A particle in a convex quadrilateral

The vertices are A(0, 0), B(6, 0), C(3, 3) and D(2, 3). Bound the lowest eigenvalue λ of the continuum −∇² with hard walls.

Bounds are rounded outwards (lower ones down, upper ones up), and mean energies are rounded up. Gaps and errors come from the printed bounds.

Each side has a linear function d that vanishes on it, and a point's distance from it is d/|∇d|.

side | function | length | value at (5/2, 3/2) | length/distance
AB | d₁ = y | 6 | 3/2 | 4
BC | d₂ = 6 − x − y | 3√2 | 2 | 3
CD | d₃ = 3 − y | 1 | 3/2 | 2/3
DA | d₄ = 3x − 2y | √13 | 9/2 | 26/9

The area is S = 10.5, the perimeter P = 14.8482, and the last column adds up to Q = 10.5556. As 5d₁ + 3d₂ + d₄ = 18, the inradius is R ≤ 18/(5 + 3√2 + √13) ≤ 1.401. With j = 2.4048255… the first zero of J₀, the classical inequalities for convex regions give:

name | inequality | bound
Hersch | λ ≥ (π/2R)² | 1.257
Makai | λ ≥ (πP/4S)² | 1.233
Faber–Krahn | λ ≥ πj²/S | 1.730
Pólya–Szegő | λ ≤ j²Q/2S | 2.907
Pólya | λ ≤ (πP/2S)² | 4.935

Next, |∇ψ|² = (1/10)(∂xψ − 3∂yψ)² + (1/10)(3∂xψ + ∂yψ)². The longest chords in these directions are 1×(1, −3) (between D and (3, 0)) and (3/2)×(3, 1) (between A and (9/2, 3/2)). On a chord t×v, the squared derivative along v costs at least π²/t², so λ ≥ π²(1/10 + 2/45) ≥ 1.425.

Barta's bound is the infimum of −∇²φ/φ for a positive φ. With φ = d₁ d₂ d₄ that ratio is

2/(d₁d₂) + 4/(d₁d₄) + 2/(d₂d₄).

Exact Bernstein coefficients on 20 triangles show it to be at least 1.47. At (2.6, 1.5), where d = (1.5, 1.9, 1.5, 4.8), it is 1.477. This bound is below Faber–Krahn's.

Crouzeix–Raviart elements prove λ₂ ≥ 4.54, so Temple's bound is mean − variance/(4.54 − mean). The trial states are d₁d₂d₃d₄ times a polynomial. The mean energy and variance below belong to the polynomial that is best for Temple, and Rayleigh's upper bound has its own.

degree | terms | mean | variance | Temple | Rayleigh | gap/Rayleigh | time
0 | 1 | 3.052 | 9.60 | no bound | 3.052 | – | 6 ms
1 | 3 | 2.436 | 1.82 | 1.570 | 2.399 | 35% | 7 ms
2 | 6 | 2.3391 | 0.701 | 2.020 | 2.258 | 11% | 10 ms
4 | 15 | 2.295 | 0.428 | 2.104 | 2.223 | 5.4% | 20 ms
6 | 28 | 2.484 | 0.698 | 2.144 | 2.220 | 3.4% | 30 ms
8 | 45 | 2.434 | 0.574 | 2.161 | 2.21833 | 2.6% | 40 ms

Lehmann–Goerisch with 416 quintic finite-element functions gives 2.217775 ≤ λ ≤ 2.217780. Measured from the latter, Temple's error at degree 8 is about 100 times Rayleigh's. At C, with 135.0°, ψ grows as r^1.33, but these polynomials as r².